# Onsager's bound, improved by the squares of the random-phase approximation: 8 electrons in 6 orbitals of Cu(CO)₆⁺ with its Cu–C12 bond stretched to 2.60 Å

Cu(CO)₆⁺, octahedral at the metal, with its Cu–C12 bond stretched from 1.75 to 2.60 Å. Bond lengths in Å: C12–O13 1.15. We keep 8 electrons in 6 localized RHF/6-31G orbitals, and freeze the other 104. Filled in the mean field: 1 = sp(C12), 2 = πx(C12–O13), 3 = πy(C12–O13), 4 = dyz(Cu). Empty: 5 = πx*(C12–O13), 6 = πy*(C12–O13).

H = Σ h_pq E_pq + ½ Σ (pq|rs) (E_pq E_rs − δ_qr E_ps), where E_pq = a†_p↑ a_q↑ + a†_p↓ a_q↓. It is defined by these rounded integrals, in millihartree, with h_pq = h_qp and (pq|rs) = (qp|rs) = (rs|pq). Any others are zero.
h11 = −3359, h22 = −3576, h33 = −3576, h44 = −2812, h55 = −3175, h66 = −3175, h25 = 74, h34 = −2, h36 = 74, h46 = 7
(11|11) = 644, (11|22) = 372, (11|33) = 372, (11|44) = 238, (11|55) = 511, (11|66) = 511, (22|22) = 629, (22|33) = 576, (22|44) = 153, (22|55) = 524, (22|66) = 490, (33|33) = 629, (33|44) = 153, (33|55) = 490, (33|66) = 524, (44|44) = 939, (44|55) = 185, (44|66) = 185, (55|55) = 570, (55|66) = 522, (66|66) = 570
(12|12) = 21, (13|13) = 21, (15|15) = 76, (16|16) = 76, (23|23) = 26, (25|25) = 150, (26|26) = 14, (35|35) = 14, (36|36) = 150, (46|46) = 1, (56|56) = 24
(11|25) = 112, (11|34) = −2, (11|36) = 112, (11|46) = −5, (22|25) = −118, (22|34) = 2, (22|36) = −100, (22|46) = −5, (33|25) = −100, (33|34) = 2, (33|36) = −118, (33|46) = −6, (44|25) = 26, (44|34) = 3, (44|36) = 26, (44|46) = 20, (55|25) = 20, (55|36) = 12, (55|46) = −5, (66|25) = 12, (66|36) = 20, (66|46) = −6
(12|15) = 39, (13|14) = −1, (13|16) = 39, (14|16) = −2, (23|26) = −9, (23|35) = −9, (23|56) = 17, (25|34) = −2, (25|36) = 122, (26|35) = 14, (26|56) = 4, (34|36) = −2, (35|56) = 4

Proved bounds are rounded outwards, the gaps between them come from the printed numbers, and a number after “at most” is rounded up. Means, estimates and other approximate numbers below are rounded one at a time, so a list of them can miss its exact total in the last digit, and one that shows as zero may just be small. The bounds and gains that are used to compare choices come from unrounded coefficients, so a proof with rounded ones can differ from them. Choices that are combined are tuned again together, so their gains do not simply add.

The aim is to bound the lowest energy E of 8 electrons from below, by writing H as nonnegative operators plus a one-electron operator. Write E12 for E_pq with p = 1 and q = 2, n1 = E11, T12 = E12 + E21 and |A|² = A†A.

## The repulsion as a sum of squares

Measure the densities from their mean-field values: δn1 = n1 − 2, δn2 = n2 − 2, δn3 = n3 − 2, δn4 = n4 − 2, δn5 = n5 and δn6 = n6. Let X_pq be δn_p for p = q and T_pq for p < q, and W = ½ Σ (pq|rs) X_pq X_rs, summed over p ≤ q and r ≤ s. Then H − W = Σ h_pq E_pq + J − S. Here J is the mean field's Hartree potential less its Hartree energy, and S = ½ Σ (pr|rq) E_pq is the self-interaction:
J = −13138 + 3252 n1 + 3460 n2 + 3460 n3 + 2966 n4 + 3420 n5 + 3420 n6 − 160 T25 + 10 T34 − 160 T36 + 8 T46
S = 419 n1 + 420 n2 + 420 n3 + 470 n4 + 417 n5 + 417.5 n6 − 32 T25 + 2 T34 − 32 T36 + 5 T46

With exact Coulomb integrals W would be a sum of squares, but with these rounded ones, completing squares in the order δn1, δn2, δn3, δn4, δn5, δn6, T12, T13, T14 gives the last of them the weight −0.024. A numerical search for a cheap repair leads us to add 0.5 T14² + 0.5 T34² + 0.5 T35² to W, and take it off again with T14² ≤ 8 − 2 n1 − 2 n4, T34² ≤ 8 − 2 n3 − 2 n4 and T35² ≤ 4. These hold because T_pq² is at most 0, 1, 4, 1 and 0 when orbitals p and q hold 0, 1, 2, 3 and 4 electrons.

Completing the square in each X in turn (a Cholesky factorization) writes W as a sum of squares of Hermitian operators, whose weights are all positive: δn1 322, δn2 207, δn3 50, δn4 425, δn5 19, δn6 17, T12 11, T13 11, T14 0.48, T15 1.8, T16 1.8, T23 13, T25 11, T26 5.4, T34 0.48, T35 0.50, T36 6.1, T46 0.18, T56 2.0. Dropping W, as Onsager did, leaves
H ≥ −13148 − 525 n1 − 536 n2 − 535 n3 − 314 n4 − 172 n5 − 172.5 n6 − 54 T25 + 6 T34 − 54 T36 + 10 T46
A one-electron operator is least when the lowest eigenvectors of its matrix are filled with two electrons each. Its eigenvalues, rounded down, are −543.9, −543.2, −525, −314.4, −164.2 and −164.1, so E ≥ −13148 − 2·543.9 − 2·543.2 − 2·525 − 2·314.4 = −17001. Here and below, weights and slacks are shown rounded, but the weights' signs and the bounds on the eigenvalues were checked in exact arithmetic.

## A trial state

H is small enough to diagonalize numerically, so we use the ground state and its energy to choose a short trial state, allowing up to seven configurations and 26 determinants in all. For an upper bound, mix these configurations, where |2↑02↓2⟩ means a†_1↑ a†_1↓ a†_2↑ a†_4↑ a†_4↓ a†_5↓ a†_6↑ a†_6↓ acting on the vacuum, and so on:
φ1 = |222200⟩
φ2 = |2↑↑2↓↓⟩ − |2↑↓2↓↑⟩ − |2↓↑2↑↓⟩ + |2↓↓2↑↑⟩
φ3 = |220202⟩
φ4 = |202220⟩
φ5 = |022202⟩
φ6 = |022220⟩
φ7 = |2↑02↓2⟩ − |2↓02↑2⟩
The determinant |222200⟩ has the energy −2·3359 − 2·3576 − 2·3576 − 2·2812 + 644 + 629 + 629 + 939 + 4·372 + 4·372 + 4·238 + 4·576 + 4·153 + 4·153 − 2·21 − 2·21 − 2·26 = −16485. By the Slater–Condon rules, the lower triangle of ⟨φi|H + 16485|φj⟩ is
φ1: 0
φ2: −460, 5008
φ3: 150, −454, 995
φ4: 150, −454, 0, 997
φ5: 76, 0, 21, 0, 916
φ6: 76, 0, 0, 21, 24, 918
φ7: 0, −982, 426, 0, 0, 0, 3564
Take ψ = 100 φ1 + 7 φ2 − 12 φ3 − 11 φ4 − 7 φ5 − 7 φ6 + 3 φ7. Then ⟨ψ|H + 16485|ψ⟩ = −832163 and ⟨ψ|ψ⟩ = 10577, so E ≤ −16485 − 832163/10577 ≤ −16563.6.

## Where the slack is

Dropping W treats every X as if it could stay at zero. But in |222200⟩ a transition density T_ia, from an orbital i to an emptier orbital a, has ⟨T_ia²⟩ = n_i − n_a, so the loss should be near ½ Σ (n_i − n_a)(ia|ia) = 76 + 76 + 150 + 14 + 14 + 150 + 1 = 481. The bounds are in fact about 437.4 apart, of which ⟨W⟩ in ψ is 361.6, and 74.6 is the one-electron operator's mean in ψ above its minimum. Making W positive costs 1.1. Rounding accounts for the remaining 0.1.

## Squares that nearly vanish on the ground state

The de-excitation E_ia gives zero on the mean-field state, so a square built around it wastes little. With a little T_ia added, w E_ia + c T_ia = (w + c) E_ia + c E_ai has the form of an annihilation operator of the random-phase approximation. For any C = Σ c_pq X_pq and w > 0,
|w E_ia + C|²/w = w E_ai E_ia + ½ (T_ia C + C T_ia) + C²/w + ½ [E_ai − E_ia, C].
The two middle terms come out of W. The commutator is a one-electron operator, by [E_pq, E_rs] = δ_qr E_ps − δ_ps E_rq. The first term has to be paid for by the gap between the two orbitals' levels, which are the coefficients of n_i and n_a in the bound on H above. The operator E_ai E_ia is at most 2, and vanishes if a is empty or i is full, so for any split w = u + v with u, v ≥ 0,
2u (2 − n_i) + 2v n_a − w E_ai E_ia ≥ 0.
Subtracting this from H raises level i by 2u and lowers level a by 2v. For an estimate take C = c T_ia alone. It uses up the term ½ K T_ia² of W, where K = (ia|ia), when c + c²/w = K/2, and its commutator c (n_a − n_i) then gains c for each electron that i has more than a. The levels meet when 2w + 2c reaches their gap Δ, which gives c = KΔ/(2K + 2Δ).

| excitation i → a | K | Δ | c | w | estimated gain |
| --- | --- | --- | --- | --- | --- |
| 1 → 5 | 76 | 353 | 31.3 | 145 | 63 |
| 1 → 6 | 76 | 352.5 | 31.3 | 145 | 63 |
| 2 → 5 | 150 | 364 | 53 | 129 | 106 |
| 2 → 6 | 14 | 363.5 | 6.7 | 175 | 13 |
| 3 → 5 | 14 | 363 | 6.7 | 175 | 13 |
| 3 → 6 | 150 | 362.5 | 53 | 128 | 106 |
| 4 → 6 | 1 | 141.5 | 0.5 | 70 | 1 |

Excitations that share an orbital have to share its distance from the Fermi level, so begin with the best set that share none, leaving out any that gains under a tenth as much as the largest. That is 2 → 5 and 3 → 6, for an estimated gain of 212. Once T_ia² is used up, W can stay positive only if its other terms with T_ia go too. So each further X_pq enters C with about (ia|pq)/(1 + 2c/w), less whatever any other squares already take of that coupling. Since all the levels have to fit around one Fermi level, we take w and its split into u and v from a numerical optimization of every coefficient, and then tune them to suit this rule for C.

For 2 → 5 take u = 89 and v = 11:
356 − 178 n2 + 22 n5 − 100 E52E25 ≥ 0
|100 E25 + C25|²/100 ≥ 0, with C25 = 44.5 T25 + 44 δn1 − 50 δn2 − 36 δn3 + 10 δn4 + 10 δn5 + 3 δn6 − T34 + 32.2 T36
½ [E52 − E25, C25] = −44.5 n2 + 44.5 n5 − 30 T25

For 3 → 6 take u = 100 and v = 0:
400 − 200 n3 − 100 E63E36 ≥ 0
|100 E36 + C36|²/100 ≥ 0, with C36 = 44.5 T36 + 44 δn1 − 36 δn2 − 50 δn3 + 10 δn4 + 3 δn5 + 10 δn6 + 32.2 T25 − T34
½ [E63 − E36, C36] = −44.5 n3 + 44.5 n6 − 30 T36 − 0.5 T46

Subtract all these nonnegative operators from H. An exact Cholesky factorization confirms that what remains of W is still a sum of squares. Its terms in the T_ia² are roughly
38 T15² + 38 T16² + 0.33 T25² + 7.0 T26² + 7.5 T35² + 0.33 T36² + 0.50 T46²
Dropping it leaves
H ≥ −13904 − 525 n1 − 313.5 n2 − 290.5 n3 − 314 n4 − 238.5 n5 − 217 n6 − 24 T25 + 6 T34 − 24 T36 + 10.5 T46
Its eigenvalues, rounded down, are −525, −320.6, −318.4, −294, −231.5 and −209.2, so E ≥ −13904 − 2·525 − 2·320.6 − 2·318.4 − 2·294 = −16820.

The lower bound is at most 256.4 below the upper bound. Evaluating each nonnegative part in ψ shows where that slack lies.

| part | slack |
| --- | --- |
| the bound on E52E25 | 2.5 |
| the square for 2 → 5 | 18.5 |
| the bound on E63E36 | 3.1 |
| the square for 3 → 6 | 16.5 |
| making W positive | 1.1 |
| what remains of W | 171.6 |
| the one-electron part | 43.1 |

## What to add next

- A square for another excitation takes its exchange integral out of W, but competes for the same gaps.
- The bound on E_ai E_ia is loose when both electrons have moved from i to a. Squares of pair operators can put that slack to use. A plain square leaves a loss of K − 2c = K²/(K + Δ), which is roughly twice the pair's true correlation energy, so they should win back about half of that.
- Any sum q of the δn is an integer, so q(q + 1) ≥ 0 and q(q − 1) ≥ 0. Subtracting a multiple of the first spends some of W to lower those orbitals' levels, and of the second to raise them, which can leave more room for u and v.
- A leftover term in T_ia lets the one-electron part mix i and a without paying any repulsion. Centring the squares on another density adds that density's potential, which can cancel the term.

With every coefficient optimized numerically, the inequalities used so far would give about −16815.7. The table has a selection of candidates. The last column is how much each candidate would add to that, optimized in the same way (computed, not proved).

| candidate | evidence | gain |
| --- | --- | --- |
| a square for 1 → 5 | what remains of W's T15² term is 64 in ψ, and level 5 is now 287 above level 1 | 41.3 |
| a square for 1 → 6 | what remains of W's T16² term is 64 in ψ, and level 6 is now 308 above level 1 | 40.9 |
| a square for 2 → 6 | what remains of W's T26² term is 13 in ψ, and level 6 is now 97 above level 2 | 8.4 |
| a square for 3 → 5 | what remains of W's T35² term is 14 in ψ, and level 5 is now 52 above level 3 | 8.9 |
| a square for 4 → 6 | what remains of W's T46² term is 1 in ψ, and level 6 is now 97 above level 4 | 2.3 |
| pair squares for 2 → 5 | ½ K²/(K + Δ) ≈ 21.9 | 18.4 |
| pair squares for 3 → 6 | ½ K²/(K + Δ) ≈ 22.0 | 18.2 |
| an upward shift of levels 2 and 5 | now at −314 and −239 | 0.0 |
| a downward shift of levels 3 and 6 | now at −291 and −217 | 0.0 |
| new centres | T36 has the coefficient −24, and level 6 is now 74 above level 3 | 40.4 |

Go through the best candidates in order of gain, keeping each that still adds enough to those already kept, up to three now and two more in a second and last round. What counts as enough is set afresh in each round, from its best gain and the distance to the upper bound. Take a square for 1 → 5, a square for 1 → 6 and new centres, for a bound of about −16677.7.

After that the others would add: a square for 2 → 6, 6.7; a square for 3 → 5, 7.1; a square for 4 → 6, 3.0; pair squares for 2 → 5, 9.9; pair squares for 3 → 6, 9.9; an upward shift of levels 2 and 5, 0.3; a downward shift of levels 3 and 6, 0.0. None of these is much more than a tenth of the distance to the upper bound, so stop there.

## The improved proof

Start again from Onsager's form of H, with new weights and with operators D in place of the C. The weights are found as before, and the D follow the same rule as the C. With that rule and the rounding, the proof can fall short of the optimized bound.

For 2 → 5 take u = 134 and v = 0:
536 − 268 n2 − 134 E52E25 ≥ 0
|134 E25 + D25|²/134 ≥ 0, with D25 = 48.2 T25 + 50 δn1 − 56 δn2 − 41 δn3 + 12 δn4 + 10 δn5 + 4 δn6 − T34 + 35.6 T36
½ [E52 − E25, D25] = −48.2 n2 + 48.2 n5 − 33 T25

For 3 → 6 take u = 133 and v = 0:
532 − 266 n3 − 133 E63E36 ≥ 0
|133 E36 + D36|²/133 ≥ 0, with D36 = 48 T36 + 50 δn1 − 41 δn2 − 56 δn3 + 12 δn4 + 4 δn5 + 10 δn6 + 35.3 T25 − T34
½ [E63 − E36, D36] = −48 n3 + 48 n6 − 33 T36 − 0.5 T46

For 1 → 5 take u = 54 and v = 0:
216 − 108 n1 − 54 E51E15 ≥ 0
|54 E15 + D15|²/54 ≥ 0, with D15 = 25.7 T15 + 20 T12
½ [E51 − E15, D15] = −25.7 n1 + 25.7 n5 + 10 T25

For 1 → 6 take u = 55 and v = 0:
220 − 110 n1 − 55 E61E16 ≥ 0
|55 E16 + D16|²/55 ≥ 0, with D16 = 25.8 T16 + 20 T13 − T14
½ [E61 − E16, D16] = −25.8 n1 + 25.8 n6 + 10 T36 − 0.5 T46

To recentre, replace each X by X − x in the D and in what remains of W, and each E_ia in its square by E_ia − x_ia/2. These squares stay nonnegative, and the commutators don't change. The x are tuned numerically along with the weights, and x_ia tends to have the opposite sign to the leftover coefficient of T_ia:
−0.1 for δn1, −0.08 for δn2, −0.08 for δn3, −0.02 for δn4, 0.14 for δn5, 0.14 for δn6, 0.06 for T25, 0.06 for T36, −0.36 for T46
The old squares minus the new ones is linear in the X, and joins the one-electron part. It is Σ (pq|rs) x_pq (X_rs − ½ x_rs) + ½ Σ w x_ia (T_ia − ½ x_ia). That comes to
−1.4929 + 29.64 n1 − 5.98 n2 − 5.62 n3 − 19.34 n4 + 20.68 n5 + 21.04 n6 + 30.54 T25 − 0.42 T34 + 30.51 T36 − 0.92 T46

Subtract all these nonnegative operators from H. An exact Cholesky factorization confirms that what remains of W is still a sum of squares. Its terms in the T_ia² are roughly
0.069 T15² + 0.097 T16² + 0.093 T25² + 7.0 T26² + 7.5 T35² + 0.22 T36² + 0.50 T46²
Dropping it leaves
H ≥ −14653.4929 − 225.86 n1 − 225.78 n2 − 226.62 n3 − 333.34 n4 − 225.22 n5 − 225.26 n6 − 0.46 T25 + 5.58 T34 − 0.49 T36 + 10.08 T46
Its eigenvalues, rounded down, are −334.6, −226.4, −226.1, −225.9, −225 and −224.4, so E ≥ −14653.4929 − 2·334.6 − 2·226.4 − 2·226.1 − 2·225.9 = −16679.4929.

The lower bound is at most 115.9 below the upper bound. Evaluating each nonnegative part in ψ shows where that slack lies.

| part | slack |
| --- | --- |
| the bound on E52E25 | 3.1 |
| the square for 2 → 5 | 14.7 |
| the bound on E63E36 | 4.1 |
| the square for 3 → 6 | 12.9 |
| the bound on E51E15 | 1.5 |
| the square for 1 → 5 | 15.6 |
| the bound on E61E16 | 1.5 |
| the square for 1 → 6 | 15.3 |
| making W positive | 1.1 |
| what remains of W | 43.2 |
| the one-electron part | 2.9 |

## Result

So, rounding outwards, −16679.5 ≤ E ≤ −16563.6 is proved for this Hamiltonian. The window is 115.9 millihartree wide, against the 78.6 by which the upper bound lies below the mean-field determinant. Diagonalizing in floating point gives E ≈ −16571.4, which isn't part of the proof.

# The same method for 8 electrons in 6 orbitals of Cu(CO)₆⁺ with its Cu–C12 bond stretched to 1.95 Å

Cu(CO)₆⁺, octahedral at the metal, with its Cu–C12 bond stretched from 1.75 to 1.95 Å. Bond lengths in Å: C12–O13 1.15. We keep 8 electrons in 6 localized RHF/6-31G orbitals, and freeze the other 104. Filled in the mean field: 1 = sp(C12), 2 = πx(C12–O13), 3 = πy(C12–O13), 4 = dyz(Cu). Empty: 5 = πx*(C12–O13), 6 = πy*(C12–O13).

H = Σ h_pq E_pq + ½ Σ (pq|rs) (E_pq E_rs − δ_qr E_ps), where E_pq = a†_p↑ a_q↑ + a†_p↓ a_q↓. It is defined by these rounded integrals, in millihartree, with h_pq = h_qp and (pq|rs) = (qp|rs) = (rs|pq). Any others are zero.
h11 = −3654, h22 = −3686, h33 = −3686, h44 = −3105, h55 = −3339, h66 = −3334, h25 = 31, h34 = 9, h36 = 32, h46 = 34
(11|11) = 659, (11|22) = 376, (11|33) = 376, (11|44) = 329, (11|55) = 513, (11|66) = 513, (22|22) = 626, (22|33) = 573, (22|44) = 190, (22|55) = 527, (22|66) = 492, (33|33) = 626, (33|44) = 191, (33|55) = 492, (33|66) = 527, (44|44) = 913, (44|55) = 245, (44|66) = 247, (55|55) = 570, (55|66) = 523, (66|66) = 570
(12|12) = 22, (13|13) = 22, (14|14) = 4, (15|15) = 74, (16|16) = 74, (23|23) = 26, (25|25) = 153, (26|26) = 14, (34|34) = 1, (35|35) = 14, (36|36) = 153, (45|45) = 1, (46|46) = 10, (56|56) = 24
(11|25) = 115, (11|34) = −10, (11|36) = 115, (11|46) = −17, (22|25) = −115, (22|34) = 5, (22|36) = −98, (22|46) = −22, (33|25) = −98, (33|34) = 6, (33|36) = −115, (33|46) = −25, (44|25) = 40, (44|34) = 11, (44|36) = 41, (44|46) = 70, (55|25) = 19, (55|34) = −3, (55|36) = 11, (55|46) = −21, (66|25) = 11, (66|34) = −3, (66|36) = 19, (66|46) = −25
(12|15) = 39, (13|14) = −6, (13|16) = 39, (14|16) = −11, (23|26) = −8, (23|35) = −8, (23|45) = −1, (23|56) = 18, (24|26) = −1, (24|35) = −1, (25|34) = −8, (25|36) = 124, (25|46) = 1, (26|35) = 14, (26|56) = 4, (34|36) = −10, (34|46) = 2, (35|56) = 4, (45|56) = −2

The aim is to bound the lowest energy E of 8 electrons from below, by writing H as nonnegative operators plus a one-electron operator.

## The repulsion as a sum of squares

Measure the densities from their mean-field values: δn1 = n1 − 2, δn2 = n2 − 2, δn3 = n3 − 2, δn4 = n4 − 2, δn5 = n5 and δn6 = n6. Then H − W = Σ h_pq E_pq + J − S.
J = −13788 + 3480 n1 + 3530 n2 + 3532 n3 + 3246 n4 + 3554 n5 + 3558 n6 − 116 T25 + 24 T34 − 114 T36 + 12 T46
S = 427.5 n1 + 420.5 n2 + 421 n3 + 464.5 n4 + 418 n5 + 422.5 n6 − 30.5 T25 + 5.5 T34 − 29.5 T36 + 10.5 T46

With exact Coulomb integrals W would be a sum of squares, but with these rounded ones, completing squares in the order δn1, δn2, δn3, δn4, δn5, δn6, T12, T13, T14, T15, T16, T23, T24 gives the last of them the weight 0, where a positive one is wanted. A numerical search for a cheap repair leads us to add 0.5 T24² + 0.5 T26² + 0.5 T34² to W, and take it off again with T24² ≤ 8 − 2 n2 − 2 n4, T26² ≤ 4 and T34² ≤ 8 − 2 n3 − 2 n4.

Completing the square in each X in turn (a Cholesky factorization) writes W as a sum of squares of Hermitian operators, whose weights are all positive: δn1 330, δn2 206, δn3 50, δn4 374, δn5 18, δn6 16, T12 11, T13 11, T14 1.2, T15 2.4, T16 2.4, T23 13, T24 0.50, T25 13, T26 5.8, T34 0.55, T35 0.46, T36 6.1, T45 0.48, T46 0.22, T56 0.90. Dropping W, as Onsager did, leaves
H ≥ −13798 − 601.5 n1 − 575.5 n2 − 574 n3 − 321.5 n4 − 203 n5 − 198.5 n6 − 54.5 T25 + 27.5 T34 − 52.5 T36 + 35.5 T46
Its eigenvalues, rounded down, are −601.5, −585.2, −583.4, −324.9, −195.2 and −184, so E ≥ −13798 − 2·601.5 − 2·585.2 − 2·583.4 − 2·324.9 = −17988.

## A trial state

H is small enough to diagonalize numerically, so we use the ground state and its energy to choose a short trial state, allowing up to seven configurations and 26 determinants in all. For an upper bound, mix these configurations, where |2↑02↓2⟩ means a†_1↑ a†_1↓ a†_2↑ a†_4↑ a†_4↓ a†_5↓ a†_6↑ a†_6↓ acting on the vacuum, and so on:
φ1 = |222200⟩
φ2 = |2↑↑2↓↓⟩ − |2↑↓2↓↑⟩ − |2↓↑2↑↓⟩ + |2↓↓2↑↑⟩
φ3 = |220202⟩
φ4 = |202220⟩
φ5 = |022220⟩
φ6 = |022202⟩
φ7 = |2↑02↓2⟩ − |2↓02↑2⟩
The determinant |222200⟩ has the energy −2·3654 − 2·3686 − 2·3686 − 2·3105 + 659 + 626 + 626 + 913 + 4·376 + 4·376 + 4·329 + 4·573 + 4·190 + 4·191 − 2·22 − 2·22 − 2·4 − 2·26 − 2·1 = −17448. By the Slater–Condon rules, the lower triangle of ⟨φi|H + 17448|φj⟩ is
φ1: 0
φ2: −468, 5056
φ3: 153, −460, 998
φ4: 153, −460, 0, 1000
φ5: 74, 0, 0, 22, 1033
φ6: 74, 0, 22, 0, 24, 1033
φ7: 0, −948, 410, 0, 0, 0, 3564
Take ψ = 100 φ1 + 7 φ2 − 12 φ3 − 11 φ4 − 6 φ5 − 6 φ6 + 3 φ7. Then ⟨ψ|H + 17448|ψ⟩ = −831108 and ⟨ψ|ψ⟩ = 10551, so E ≤ −17448 − 831108/10551 ≤ −17526.7.

## Where the slack is

Dropping W treats every X as if it could stay at zero. But in |222200⟩ a transition density T_ia, from an orbital i to an emptier orbital a, has ⟨T_ia²⟩ = n_i − n_a, so the loss should be near ½ Σ (n_i − n_a)(ia|ia) = 74 + 74 + 153 + 14 + 14 + 153 + 1 + 10 = 493. The bounds are in fact about 461.3 apart, of which ⟨W⟩ in ψ is 373.5, and 86.7 is the one-electron operator's mean in ψ above its minimum. Making W positive costs 1.1.

## Squares that nearly vanish on the ground state

| excitation i → a | K | Δ | c | w | estimated gain |
| --- | --- | --- | --- | --- | --- |
| 1 → 5 | 74 | 398.5 | 31 | 168 | 62 |
| 1 → 6 | 74 | 403 | 31.3 | 170 | 63 |
| 2 → 5 | 153 | 372.5 | 54 | 132 | 108 |
| 2 → 6 | 14 | 377 | 6.7 | 182 | 13 |
| 3 → 5 | 14 | 371 | 6.7 | 179 | 13 |
| 3 → 6 | 153 | 375.5 | 54.4 | 133 | 109 |
| 4 → 5 | 1 | 118.5 | 0.5 | 59 | 1 |
| 4 → 6 | 10 | 123 | 4.6 | 57 | 9 |

Excitations that share an orbital have to share its distance from the Fermi level, so begin with the best set that share none, leaving out any that gains under a tenth as much as the largest. That is 2 → 5 and 3 → 6, for an estimated gain of 217. Once T_ia² is used up, W can stay positive only if its other terms with T_ia go too. So each further X_pq enters C with about (ia|pq)/(1 + 2c/w), less whatever any other squares already take of that coupling.

For 2 → 5 take u = 100 and v = 1:
400 − 200 n2 + 2 n5 − 101 E52E25 ≥ 0
|101 E25 + C25|²/101 ≥ 0, with C25 = 45.1 T25 + 45.1 δn1 − 48.5 δn2 − 35 δn3 + 15.5 δn4 + 9 δn5 + 2.7 δn6 − 2.7 T34 + 30.8 T36 + 0.6 T46
½ [E52 − E25, C25] = −45.1 n2 + 45.1 n5 − 28.75 T25

For 3 → 6 take u = 120 and v = 0:
480 − 240 n3 − 120 E63E36 ≥ 0
|120 E36 + C36|²/120 ≥ 0, with C36 = 47.9 T36 + 48.7 δn1 − 38.1 δn2 − 52.1 δn3 + 17.5 δn4 + 3.1 δn5 + 9.6 δn6 + 36.5 T25 − 4.6 T34 − 0.2 T46
½ [E63 − E36, C36] = −47.9 n3 + 47.9 n6 + 0.1 T34 − 30.85 T36 − 2.3 T46

Subtract all these nonnegative operators from H. An exact Cholesky factorization confirms that what remains of W is still a sum of squares. Its terms in the T_ia² are roughly
37 T15² + 37 T16² + 0.16 T25² + 7.5 T26² + 7.0 T35² + 0.087 T36² + 0.50 T45² + 5.0 T46²
Dropping it leaves
H ≥ −14678 − 601.5 n1 − 330.4 n2 − 286.1 n3 − 321.5 n4 − 250.1 n5 − 246.4 n6 − 25.75 T25 + 27.4 T34 − 21.65 T36 + 37.8 T46
Its eigenvalues, rounded down, are −601.5, −354.1, −338, −271.2, −242.6 and −228.8, so E ≥ −14678 − 2·601.5 − 2·354.1 − 2·338 − 2·271.2 = −17807.6.

The lower bound is at most 280.9 below the upper bound.

| part | slack |
| --- | --- |
| the bound on E52E25 | 2.3 |
| the square for 2 → 5 | 18.1 |
| the bound on E63E36 | 3.7 |
| the square for 3 → 6 | 14.4 |
| making W positive | 1.1 |
| what remains of W | 179.7 |
| the one-electron part | 61.5 |
| rounding of the total and of the rows above | 0.1 |

## What to add next

With every coefficient optimized numerically, the inequalities used so far would give about −17803.6. The table has a selection of candidates. Of the other excitations, we try only the five with the largest estimated gains. The last column is how much each candidate would add to that, optimized in the same way (computed, not proved).

| candidate | evidence | gain |
| --- | --- | --- |
| a square for 1 → 5 | what remains of W's T15² term is 64 in ψ, and level 5 is now 351 above level 1 | 40.7 |
| a square for 1 → 6 | what remains of W's T16² term is 64 in ψ, and level 6 is now 355 above level 1 | 34.9 |
| a square for 2 → 6 | what remains of W's T26² term is 14 in ψ, and level 6 is now 84 above level 2 | 7.3 |
| a square for 3 → 5 | what remains of W's T35² term is 13 in ψ, and level 5 is now 36 above level 3 | 9.3 |
| a square for 4 → 6 | what remains of W's T46² term is 10 in ψ, and level 6 is now 75 above level 4 | 25.5 |
| pair squares for 2 → 5 | ½ K²/(K + Δ) ≈ 22.3 | 18.7 |
| pair squares for 3 → 6 | ½ K²/(K + Δ) ≈ 22.1 | 12.9 |
| an upward shift of levels 2 and 5 | now at −330 and −250 | 0.0 |
| a downward shift of levels 3 and 6 | now at −286 and −246 | 0.0 |
| new centres | T46 has the coefficient 38, and level 6 is now 75 above level 4 | 44.9 |

Take new centres, a square for 1 → 5 and a square for 1 → 6, for a bound of about −17661.0.

After that the others would add: a square for 2 → 6, 7.5; a square for 3 → 5, 6.6; a square for 4 → 6, 22.8; pair squares for 2 → 5, 10.1; pair squares for 3 → 6, 10.2; an upward shift of levels 2 and 5, 1.5; a downward shift of levels 3 and 6, 0.0.

Take a square for 4 → 6 as well, for a bound of about −17638.2.

## The improved proof

Start again from Onsager's form of H, with new weights and with operators D in place of the C.

For 2 → 5 take u = 137 and v = 0:
548 − 274 n2 − 137 E52E25 ≥ 0
|137 E25 + D25|²/137 ≥ 0, with D25 = 49.3 T25 + 51 δn1 − 54 δn2 − 40 δn3 + 17 δn4 + 10 δn5 + 3 δn6 − 3 T34 + 36.7 T36 + 0.5 T46
½ [E52 − E25, D25] = −49.3 n2 + 49.3 n5 − 32 T25

For 3 → 6 take u = 130 and v = 0:
520 − 260 n3 − 130 E63E36 ≥ 0
|130 E36 + D36|²/130 ≥ 0, with D36 = 48.4 T36 + 50 δn1 − 39 δn2 − 54 δn3 + 18 δn4 + 3 δn5 + 10 δn6 + 34.8 T25 − 5 T34 − 0.1 T46
½ [E63 − E36, D36] = −48.4 n3 + 48.4 n6 + 0.05 T34 − 32 T36 − 2.5 T46

For 1 → 5 take u = 65 and v = 0:
260 − 130 n1 − 65 E51E15 ≥ 0
|65 E15 + D15|²/65 ≥ 0, with D15 = 26.3 T15 + 22 T12
½ [E51 − E15, D15] = −26.3 n1 + 26.3 n5 + 11 T25

For 1 → 6 take u = 65 and v = 0:
260 − 130 n1 − 65 E61E16 ≥ 0
|65 E16 + D16|²/65 ≥ 0, with D16 = 26.2 T16 + 22 T13 − 6 T14
½ [E61 − E16, D16] = −26.2 n1 + 26.2 n6 + 11 T36 − 3 T46

For 4 → 6 take u = 27 and v = 0:
108 − 54 n4 − 27 E64E46 ≥ 0
|27 E46 + D46|²/27 ≥ 0, with D46 = 4.1 T46 − 13 δn1 − 16 δn2 − 19 δn3 + 53 δn4 − 16 δn5 − 19 δn6 + 0.1 T25 + 2 T34
½ [E64 − E46, D46] = −4.1 n4 + 4.1 n6 + T36 + 36 T46

To recentre, replace each X by X − x in the D and in what remains of W, and each E_ia in its square by E_ia − x_ia/2. The x are tuned numerically along with the weights, and x_ia tends to have the opposite sign to the leftover coefficient of T_ia:
−0.08 for δn1, −0.08 for δn2, −0.08 for δn3, −0.04 for δn4, 0.16 for δn5, 0.14 for δn6, 0.06 for T25, −0.16 for T34, 0.06 for T36, −0.04 for T46
The old squares minus the new ones is linear in the X, and joins the one-electron part. It is Σ (pq|rs) x_pq (X_rs − ½ x_rs) + ½ Σ w x_ia (T_ia − ½ x_ia), plus 2ε x_pq (T_pq − ½ x_pq) for each term ε T_pq² that was added to W. That comes to
−81.0759 + 43.94 n1 + 6.9 n2 + 6.12 n3 − 19.24 n4 + 35.18 n5 + 34.32 n6 + 32.79 T25 − 2.9 T34 + 32.74 T36 − 5.74 T46

Subtract all these nonnegative operators from H. An exact Cholesky factorization confirms that what remains of W is still a sum of squares. Its terms in the T_ia² are roughly
0.059 T15² + 0.24 T16² + 0.14 T25² + 7.5 T26² + 7.0 T35² + 0.25 T36² + 0.50 T45² + 0.28 T46²
Dropping it leaves
H ≥ −15575.0759 − 245.06 n1 − 245.3 n2 − 259.48 n3 − 282.64 n4 − 243.42 n5 − 242.88 n6 − 0.71 T25 + 24.55 T34 + 0.24 T36 − 0.74 T46
Its eigenvalues, rounded down, are −298.3, −245.6, −245.1, −244, −243.2 and −242.9, so E ≥ −15575.0759 − 2·298.3 − 2·245.6 − 2·245.1 − 2·244 = −17641.0759.

The lower bound is at most 114.4 below the upper bound.

| part | slack |
| --- | --- |
| the bound on E52E25 | 3.1 |
| the square for 2 → 5 | 14.8 |
| the bound on E63E36 | 4.0 |
| the square for 3 → 6 | 13.4 |
| the bound on E51E15 | 1.3 |
| the square for 1 → 5 | 13.9 |
| the bound on E61E16 | 1.3 |
| the square for 1 → 6 | 13.8 |
| the bound on E64E46 | 0.0 |
| the square for 4 → 6 | 2.0 |
| making W positive | 1.1 |
| what remains of W | 43.6 |
| the one-electron part | 2.0 |
| rounding of the total and of the rows above | 0.1 |

## Result

So, rounding outwards, −17641.1 ≤ E ≤ −17526.7 is proved for this Hamiltonian. The window is 114.4 millihartree wide, against the 78.7 by which the upper bound lies below the mean-field determinant. Diagonalizing in floating point gives E ≈ −17534.6, which isn't part of the proof.